Quantum Max Cut on a graph with 6 vertices and 7 edges

On 6 qubits, hᵢⱼ = (1 − SWAPᵢⱼ)/2 projects on a singlet. Bound the top eigenvalue λ of Σ hᵢⱼ over the 7 edges 1–2, 2–3, 2–4, 3–4, 4–5, 4–6, 5–6.

Bounds are rounded outwards (lower ones down, upper ones up). Percentages come from the printed bounds.

Any state's score bounds λ from below. A maximum cut, {1,3,5,6} | {2,4}, misses 2–4, 5–6, and scores 5/2 as a product state. Singlets on the matching 1–2, 3–4, 5–6 leave 1/4 on the other edges, and score 3 + 4/4 = 4.

From above, a star of d edges has Σh ≤ (d+1)/2, so the positive parts of 2⟨h⟩ − 1 form a fractional matching. Its dual, yᵢ + yⱼ ≥ 1 with y = 1 on {2,4,6} (0 elsewhere), gives λ ≤ (7 + 3)/2 = 5.

Squares of Hermitian operators are nonnegative, and expand by h² = h and {hᵢⱼ, hᵢₖ} = (hᵢⱼ + hᵢₖ − hⱼₖ)/2.
  (3 − 2(h₂₃ + h₂₄ + h₃₄))² = 9 − 6(h₂₃ + h₂₄ + h₃₄), weight 1
  (3 − 2(h₄₅ + h₄₆ + h₅₆))² = 9 − 6(h₄₅ + h₄₆ + h₅₆), weight 1
The weighted sum is ≥ 0, with constant 9 + 9 = 18. Each coefficient of −h should reach 6:
  1–2: 0, short by 6
  2–3: 6
  2–4: 6
  3–4: 6
  4–5, 4–6: 6
  5–6: 6
Since h ≤ 1, λ ≤ (18 + 6)/6 = 4.

The matching state attains this, so λ = 4 exactly, and the stars are 25% off. At level k of a hierarchy, a semidefinite program finds the best sum of squares of degree-k polynomials in Paulis or swaps:
  Pauli level 1 (11 moments): λ ≤ 4.7501, 19% off
  swap level 1 (38 moments): λ ≤ 4.00001, <0.001% off

Total spin 3 scores 0. For each lower total spin S, the top eigenvalue, and its bound from swap level 1 with ⟨hS²⟩ = S(S+1)⟨h⟩ imposed:
  S = 2, irrep [5,1], dimension 6 − 1 = 5: x/2 ≈ 2.554, where x⁴ − 11x³ + 39x² − 49x + 18 = 0; bound 2.554
  S = 1, irrep [4,2], dimension 15 − 6 = 9: 3.629; bound 3.669
  S = 0, irrep [3,3], dimension 20 − 15 = 5: 4; bound 4.001
Only S = 0 has a bound reaching λ.